Six strictly correlated dipoles in a harmonic dot

In the continuous plane, six dipoles have the angle-averaged density ρ of oscillator orbitals of unit length. By radial nodes and angular momentum, the occupations are 2 in (0, 0) and 4 in (0, 1). Pairs at distance d repel with w = 1/d³. V is the least mean repulsion of any plan, a joint distribution of the 6 positions with density ρ.

Bounds on V are rounded outwards (lower ones down, upper ones up), and percentages come from the printed numbers unless stated otherwise.

A first bound uses only ∫r²ρ = 2·1 + 4·2 = 10. As Σ_{i<j} d² = 6Σ|r_i|² − |Σr_i|², the mean d² of the 15 pairs is at most (2/5)·10 = 4, and since w is falling and convex in d², V is at least 15 times w at that d²: V ≥ 1.87.

Upper bounds. The mean number N(r) within r is 1, 2, … at r = 0.663, 0.926, 1.15, 1.39, 1.69. Cut ρ into 2400 thin annuli of equal weight, deal them into 400 equally likely configurations, optimize each one's angles and rotate it at random. Placing dipoles at N(r) = t, 1 + t, 2 + t, … for 0 < t < 1 gives V ≤ 4.2871, the zigzag t, 2 − t, 2 + t, 4 − t, 4 + t, … gives 4.1211, and annealing the deal gives 4.0201 (4 s).

Lower bounds. Suppose w ≥ g = u(r) + u(r′) + Σ_{l≤L} K_l(r, r′) cos lθ at all radii and mutual angles θ, where each kernel K_l is positive semidefinite. Summed over all pairs and self-pairs, its term is a sum of squared multipole moments, which average at least those of ρ (zero for l > 0). So V ≥ 5∫ρu + ½∬ρρK₀ − ½Σ∫ρK_l(r, r). A semidefinite program finds g in 18 radial splines, and interval arithmetic checks it everywhere, lowering it slightly where needed. Gaps to the best plan are relative to its repulsion:
L | unknowns | V ≥ | gap | time | g at r = r′ = 1.2
0 | 171 | 1.8675 | 54% | 4 s | 0.072
1 | 342 | 3.2995 | 18% | 7 s | 0.197 + 0.207 cos θ
2 | 513 | 3.8691 | 3.8% | 8 s | 0.342 + 0.423 cos θ + 0.153 cos 2θ
3 | 684 | 4.0058 | 0.36% | 6 s | 0.442 + 0.566 cos θ + 0.257 cos 2θ + 0.066 cos 3θ
4 | 855 | no gain | 0.36% | 8 s | 0.444 + 0.568 cos θ + 0.258 cos 2θ + 0.067 cos 3θ + 0.001 cos 4θ

So 4.0058 ≤ V ≤ 4.0201. What follows is uncertified. In the best plan, multipole fluctuations account for 9% of the unrounded gap (l = 0), 21% (l = 1), 7% (l = 2) and 6% (l = 3). The rest is any other l, w − g on the plan's pairs, and discretization.

The bound's derivative approximates the Kantorovich potential v = δV/δρ; a trap −v would balance the repulsion. The last three columns are averages over the best plan, for a dipole at r and for the count within r:
r | N(r) | ρ | v − v(2.2) | outward force | distance to nearest neighbour | count's variance
0.31 | 0.20 | 0.69 | 3.17 | 0.80 | 1.2 | 0.16
0.52 | 0.60 | 0.75 | 2.90 | 1.8 | 1.2 | 0.24
0.7 | 1.12 | 0.77 | 2.55 | 2.2 | 1.2 | 0.11
0.85 | 1.68 | 0.76 | 2.21 | 2.4 | 1.2 | 0.68
0.97 | 2.19 | 0.72 | 1.93 | 2.3 | 1.2 | 0.64
1.1 | 2.77 | 0.65 | 1.63 | 2.3 | 1.3 | 0.28
1.2 | 3.21 | 0.59 | 1.40 | 2.2 | 1.3 | 0.19
1.3 | 3.65 | 0.51 | 1.19 | 2.1 | 1.3 | 0.23
1.5 | 4.42 | 0.37 | 0.801 | 1.8 | 1.3 | 0.42
1.6 | 4.74 | 0.30 | 0.635 | 1.5 | 1.4 | 0.50
1.9 | 5.45 | 0.14 | 0.250 | 1.0 | 1.5 | 0.28
2.2 | 5.80 | 0.054 | 0 | 0.67 | 1.7 | 0.16

How closely the rounded series for g follow w at r = r′ = 1.2 (rounded and not yet lowered, they can slightly exceed it):
θ | w | L = 1 | L = 2 | L = 4
15° | 32.529 | 0.397 | 0.883 | 1.264
30° | 4.172 | 0.376 | 0.785 | 1.064
45° | 1.291 | 0.343 | 0.641 | 0.797
60° | 0.579 | 0.301 | 0.477 | 0.532
75° | 0.321 | 0.251 | 0.319 | 0.321
90° | 0.205 | 0.197 | 0.189 | 0.187
105° | 0.145 | 0.143 | 0.100 | 0.121
120° | 0.111 | 0.094 | 0.054 | 0.098
150° | 0.080 | 0.018 | 0.052 | 0.081
180° | 0.072 | −0.010 | 0.072 | 0.068

Each program's dual is a relaxed pair distribution. In any plan 6 + 2⟨Σ_{i<j} cos lθ⟩ is a mean square, but these distributions need to keep it nonnegative only for l ≤ L:
l | L = 1 | L = 2 | L = 4 | plan
1 | 0.3 | 0.8 | 0.6 | 0.8
2 | −20 | 0.6 | 0.9 | 0.7
3 | 19 | −12 | 0.8 | 0.7
4 | 24 | 22 | 3 | 2.5
5 | −9 | 6 | 15 | 14
6 | −5 | 13 | 9 | 9

Some of the plan's configurations, as radii and angles from the outermost, with their repulsion before rounding:
1.6 at 0°, 1.4 at 71°, 1.2 at 290°, 1.1 at 142°, 1.1 at 216°, 0.22 at 21°: repulsion 4.32
1.8 at 0°, 1.5 at 71°, 1.3 at 292°, 1.0 at 139°, 0.93 at 219°, 0.38 at 16°: repulsion 4.13
2.1 at 0°, 1.5 at 71°, 1.3 at 294°, 0.96 at 138°, 0.85 at 221°, 0.48 at 11°: repulsion 4.01
2.3 at 0°, 1.8 at 127°, 1.2 at 246°, 0.96 at 60°, 0.71 at 324°, 0.56 at 169°: repulsion 3.74
2.0 at 0°, 1.7 at 119°, 1.4 at 241°, 0.81 at 56°, 0.72 at 312°, 0.63 at 173°: repulsion 3.99